A spin-3 Bose gas with collision energies 7, 0, 0, 1: bounds for all particle numbers

N bosons of spin f = 3 share one spatial mode, so each has 7 states. With n_F the number of pairs of total spin F = 0, 2, 4, 6,
H = 7 n₀ + n₆.
Bound the ground-state energy E_N for every N, and the energy per pair e = lim 2E_N/N².

Bounds are rounded outwards (lower ones down, upper ones up). Gaps and percentages come from the printed numbers.

The energy per pair is linear in the fractions x_F of pairs with each F, and any condensate bounds it from above. In one Zeeman state the x_F are squared Clebsch–Gordan coefficients, and the energies are about 1 for |3⟩, 0.5455 for |2⟩, 0.4545 for |1⟩ and 1.433 for |0⟩. The lowest has x = (0, 2/7, 20/77, 5/11). Among all superpositions of two Zeeman states, the following have the two lowest interior minima. The state √p |3⟩ + √(1 − p) |−1⟩ has p² + (5/11) (1 − p)² + (4/33) p(1 − p), which is 491/1452 ≤ 0.3382 at p = 13/44. The state √p |3⟩ + √(1 − p) |−2⟩ has p² + (6/11) (1 − p)² + (1/33) p(1 − p), which is 95/264 ≤ 0.3599 at p = 7/20. Varying all 7 amplitudes gives e ≤ 0.3350, with x ≈ (0.00003, 0.24027, 0.42496, 0.33474).

For k = 1, …, 6, the rank-k multipole's square, N + 2 Σ R_k(F) n_F with the 6j symbol R_k(F) = 7{3 3 F; 3 3 k}, isn't negative. So G_k = Σ R_k(F) x_F ≥ −1/(N − 1), which tends to 0. Minimizing over the x_F under such conditions bounds e from below. Start from e ≥ 0 at x₂ = 1, and each time impose the violated one that gains most.
1. G₁ = (−12 x₀ − 9 x₂ − 2 x₄ + 9 x₆)/12 is −0.75 there. Imposing G₁ ≥ 0 gives e ≥ 0.1818, at x₄ = 9/11 and x₆ = 2/11. In its place, G₄ (which was −0.50) would give no gain.
2. G₂ = (60 x₀ + 19 x₂ − 30 x₄ + 25 x₆)/60 is −1/3 there. Imposing G₂ ≥ 0 gives e ≥ 0.3333, at x₂ = 5/21, x₄ = 3/7 and x₆ = 1/3.
All 6 now hold. As Σ x_F = 1,
7 x₀ + x₆ = 1/3 + (7/11) G₁ + (5/11) G₂ + (226/33) x₀,
so for every N, (1/3) N(N − 1) − (12/11) N ≤ 2E_N ≤ 0.3350 N(N − 1).

Unrounded, the best condensate has G₁ ≈ 0, G₂ ≈ 0.0031, G₃ ≈ 0.17, G₄ ≈ 0.10, G₅ ≈ 0.21, G₆ ≈ 0.12. With its energy rounded up to 0.3350, the excess of 0.0017 over 0.3333 comes from the certificate's terms (multiplier times value in the unrounded state), led by (5/11)·0.00311 for G₂ (83%) and (226/33)·3.24×10⁻⁵ for x₀ (13%). The other 4% is rounding.

Any q of the bosons have at least the q-particle ground energy, so that energy per pair also bounds e. It can be taken for the plain H, or after subtracting the best multiples of the G_k.
q | levels | e ≥, plain | e ≥, with G_k | gap | time
2 | 4 | 0.0000 | 0.3333 | 0.45% | <1 ms
3 | 8 | 0.0000 | 0.3333 | 0.45% | 70 ms
4 | 18 | 0.0538 | 0.3333 | 0.45% | 70 ms
6 | 58 | 0.1934 | 0.3333 | 0.45% | 80 ms
8 | 151 | 0.2212 | 0.3333 | 0.45% | 0.2 s
12 | 676 | 0.2644 | 0.3333 | 0.45% | 0.7 s
Gaps are shares of 5/7 − 0.3350, the gain over the mean pair energy. So 0.3333 ≤ e ≤ 0.3350. With the energy capped at that upper bound, the linear program proves that the optimal condensate has x₀ ≤ 0.001 and a spin per boson, √(12 G₁), of at most 0.18.

At finite N, the bounds on E_N are:
N | ≥ (same certificate) | ≥ (linear program at this N) | ≤ (diagonalization) | ≤ (condensate)
8 | 4.9 | 4.9 | 6.2 | 9.4
9 | 7.0 | 7.0 | 8.9 | 12.1
12 | 15.4 | 15.4 | 17.5 | 22.2
16 | 31.2 | 31.2 | 34.1 | 40.2
24 | 78.9 | 78.9 | 83.4 | 92.5